Bounds on the lowest ²A₁ and ⁴E levels of three electrons on charges 3/2, 1, 1 and 1 (regular tetrahedron, R = 2 bohr)

Three electrons move in the continuum around fixed point charges: X(1), X(2), X(3) and X(4) form a regular tetrahedron of edge R, where R = 2. In atomic units Ĥ = h₁ + h₂ + h₃ + 1/r₁₂ + 1/r₁₃ + 1/r₂₃, with h = −∇²/2 − (3/2)/r_X(1) − 1/r_X(2) − 1/r_X(3) − 1/r_X(4). Energies omit the Coulomb energy among the centres, 3·1/2 + 3·(3/2)/2 = 3.75. The point group is C3v, with X(1) at (0, 0, 1.09), X(2) at (1.15, 0, −0.54), X(3) at (−0.58, 1.00, −0.54) and X(4) at (−0.58, −1.00, −0.54). In each of the sectors ²A₁ (totally symmetric) and ⁴E (transforming like x), the levels are E₀ ≤ E₁ ≤ …, with each multiplet counted once. Enclose E₀.

Bounds are rounded outwards (lower ones and ρ down, upper ones up). Percentage gaps come from the printed numbers.

The simplest bound unites the centres. With the hydrogen-like g_A = −∇²/2 − 4.5/r_A, h = (1/3)g_X(1) + (2/9)g_X(2) + (2/9)g_X(3) + (2/9)g_X(4), so dropping the repulsion and filling each g's shells gives at least −22.78125 for doublets (1s² 2s) and −15.1875 for quartets (1s 2s 2p). The states of h below −0.49 are counted by the eigenvalues above 1 of its Birman–Schwinger kernel. Expanding that in 1540 Sturmians, with a bound on the rest, shows that eigenvalue number 30 is at most 0.948, so there are only 29: 10×a₁ + 9×e + a₂. Gaussian orbitals |i⟩ approximate those, and 4×a₁ + 3×e more allow for correlation. Bounds on their residuals prove h ≥ Σ eᵢ|i⟩⟨i| − 0.49(1 − P), where P projects on all 39. These are the main ones used below, with their radius about the centre of charge, their mean inverse distance from each kind of centre (which shows where they sit) and their e:

orbital | √⟨r²⟩ | ⟨1/r_X(1)⟩ | ⟨1/r_X(2)⟩ | e
1a₁ | 1.30 | 1.18 | 0.66 | −2.8075
2a₁ | 1.63 | 1.02 | 0.66 | −2.1047
1e | 1.80 | 0.52 | 0.72 | −1.8402
3a₁ | 2.87 | 0.48 | 0.41 | −1.2323
4a₁ | 2.6 | 0.49 | 0.46 | −1.1277
2e | 2.6 | 0.50 | 0.46 | −1.1187
3e | 2.8 | 0.40 | 0.42 | −1.0296

Without repulsion a configuration has its bare energy, the sum of its e. Bazley's projection restores part of the repulsion: by Cauchy–Schwarz, 1/r₁₂ is at least the operator that is (Q r₁₂ Q)⁻¹ on a set Q of orbital pairs and 0 elsewhere. One use of it is to split Ĥ into pairs, as half the sum of hᵢ + hⱼ + 2/rᵢⱼ. Each term is then above −3.979 (³A₁) as a triplet and −4.331 (¹A₁) as a singlet. That gives (3/4)(−3.979 − 4.331) ≥ −6.233 for doublets, which have on average 3/2 pairs of each kind, and (3/2)(−3.979) ≥ −5.969 for quartets, whose three pairs are all triplets. With the three projected repulsions kept together, a state with an electron outside P is only known to lie above the other two electrons' bound plus that electron's −0.49. That is a ceiling on the bounds, at −4.920 − 0.49 = −5.410 for doublets and −4.431 − 0.49 = −4.921 for quartets. With all pairs in Q, the sectors with the lowest bounds are:

sector | lowest configuration | bare | configurations | E₀ ≥
²A₁ | (1a₁)² 2a₁ | −2.8075 − 2.8075 − 2.1047 = −7.7197 | 3656 | −5.970
²E | (1a₁)² 1e | −2.8075 − 2.8075 − 1.8402 = −7.4552 | 6588 | −5.803
²A₂ | 1a₁ (1e)² | −2.8075 − 1.8402 − 1.8402 = −6.4879 | 2928 | ceiling
⁴E | 1a₁ 2a₁ 1e | −2.8075 − 2.1047 − 1.8402 = −6.7524 | 3042 | −5.380
⁴A₂ | 1a₁ (1e)² | −2.8075 − 1.8402 − 1.8402 = −6.4879 | 1469 | −5.144
⁴A₁ | 1a₁ 2a₁ 3a₁ | −2.8075 − 2.1047 − 1.2323 = −6.1445 | 1586 | −4.975

The next bare energies in ²A₁ are 1a₁ (2a₁)² at −7.0169, (1a₁)² 3a₁ at −6.8473 and (1a₁)² 4a₁ at −6.7427. The next bare energies in ⁴E are 1a₁ 2a₁ 2e at −6.0309, 1a₁ 2a₁ 3e at −5.9418 and 1a₁ 1e 3a₁ at −5.8800. With Q limited to pairs of the lowest orbitals (54 s in all), the ceiling and the first two levels' bounds are:

orbitals | ²A₁ ceiling | E₀ ≥ | E₁ ≥ | ⁴E ceiling | E₀ ≥ | E₁ ≥
2 | −5.471 | −6.488 | −6.213 | −5.138 | −6.307 | −5.881
4 | −5.459 | −6.201 | −6.097 | −4.957 | −5.586 | −5.496
5 | −5.445 | −6.082 | −6.055 | −4.949 | −5.578 | −5.489
8 | −5.443 | −6.040 | −5.888 | −4.943 | −5.483 | −5.433
13 | −5.439 | −6.028 | −5.641 | −4.939 | −5.418 | −5.090
19 | −5.435 | −6.022 | −5.578 | −4.936 | −5.414 | −5.060
29 | −5.433 | −6.015 | −5.477 | −4.934 | −5.408 | ceiling
33 | −5.420 | −5.995 | −5.461 | −4.928 | −5.397 | ceiling
39 | −5.410 | −5.970 | −5.445 | −4.921 | −5.380 | ceiling

For a normalized ψ of K symmetrized correlated Gaussians, λ = ⟨Ĥ⟩ is an upper bound and r = (Ĥ − λ)ψ is the residual. If λ < ρ ≤ E₁, then (Ĥ − E₀)(Ĥ − ρ) ≥ 0, which gives Temple's E₀ ≥ λ − ‖r‖²/(ρ − λ). Even with half its kinetic energy, h is certified to stay above −4.1. So with T the electrons' kinetic energy and any s > 0, Ĥ + c ≥ (T + s)/2 for c = 12.3 + s/2. Dividing the product by Ĥ + c discounts the residual's short wavelengths, and gives the weighted bound E₀ ≥ λ − μ(ρ + c)/(ρ − λ) for a certified μ ≥ 2⟨r|(T + s)⁻¹|r⟩. Both norms are rounded up far enough to cover the rounding of λ.

²A₁ has ρ = −5.445, s = 2 and c = 13.3:

K | λ | ‖r‖² | μ | Temple's bound | weighted bound | seconds
1 | −5.574 | 2.80 | 0.460 | −27.3 | −33.585 | 0.3
2 | −5.726 | 2.88 | 0.290 | −16.0 | −13.833 | 0.5
4 | −5.834 | 2.68 | 0.159 | −12.73 | −9.045 | 1.1
8 | −5.882 | 1.93 | 0.0801 | −10.30 | −7.322 | 3.1
16 | −5.912 | 1.34 | 0.0299 | −8.79 | −6.415 | 7.9
32 | −5.923 | 0.732 | 0.00903 | −7.46 | −6.072 | 26
64 | −5.9261 | 0.423 | 0.00300 | −6.806 | −5.9751 | 89

In the last row ρ − λ = 0.4811, so the weighted bound subtracts 0.00300·7.855/0.4811 ≤ 0.0490.

⁴E has ρ = −4.921, s = 2 and c = 13.3:

K | λ | ‖r‖² | μ | Temple's bound | weighted bound | seconds
1 | −5.063 | 2.76 | 0.386 | −24.5 | −27.840 | 0.3
2 | −5.204 | 2.66 | 0.224 | −14.61 | −11.837 | 0.5
4 | −5.297 | 1.92 | 0.0909 | −10.41 | −7.323 | 1.1
8 | −5.334 | 1.38 | 0.0468 | −8.68 | −6.284 | 2.8
16 | −5.352 | 1.07 | 0.0226 | −7.84 | −5.792 | 7.6
32 | −5.360 | 0.616 | 0.00705 | −6.77 | −5.495 | 27
64 | −5.3634 | 0.388 | 0.00245 | −6.241 | −5.4099 | 92

In the last row ρ − λ = 0.4424, so the weighted bound subtracts 0.00245·8.379/0.4424 ≤ 0.0465.

Here are the lower bounds together. In brackets is each one's gap to the best upper bound, relative to the ionization energy (the ion's ground energy, from a separate trial function, less this level's upper bound: −4.898 + 5.926 = 1.028 for ²A₁) and the mean electron repulsion (1.299 for ⁴E).

method | ²A₁ | ⁴E
united centres | −22.782 (1640%) | −15.188 (756%)
bare | −7.7197 (174%) | −6.7524 (107%)
pairs | −6.233 (30%) | −5.969 (47%)
Bazley, 39 orbitals | −5.970 (4.3%) | −5.380 (1.3%)
Temple | −6.806 (86%) | −6.241 (68%)
weighted | −5.9751 (4.8%) | −5.4099 (3.6%)
E₀ ∈ | [−5.970, −5.9261] | [−5.380, −5.3634]

⁴E − ²A₁ is in [0.5461, 0.6066], and the first row whose bound on ⁴E proves that order is "Bazley, 39 orbitals". Adding 3.75 for the centres puts ²A₁ below −2.176, at least 0.051 below separated centres with one 1s electron on a charge 3/2, one 1s electron on a charge 1 and one 1s electron on another charge 1 (−9/8 − 1/2 − 1/2 = −2.125), which is not the only way to break up. Adding 3.75 for the centres puts ⁴E above −1.630, at least 0.495 above separated centres with one 1s electron on a charge 3/2, one 1s electron on a charge 1 and one 1s electron on another charge 1. The lowest doublet is ²A₁, as the same methods give ²E ≥ −5.803 and at least −5.410 in every other sector. The lowest quartet is ⁴E, as the same methods give ⁴A₂ ≥ −5.144 and ⁴A₁ ≥ −4.975. The last trial functions have these means, which are not bounds (Σ runs over the electrons or their pairs, and equivalent centres are averaged):

state | kinetic energy | r₁₂ | Σ1/rᵢⱼ | Σ1/r_X(1) | Σ1/r_X(2)
²A₁ | 2.558 | 2.30 | 1.595 | 2.839 | 1.941
⁴E | 2.955 | 2.62 | 1.299 | 2.550 | 1.931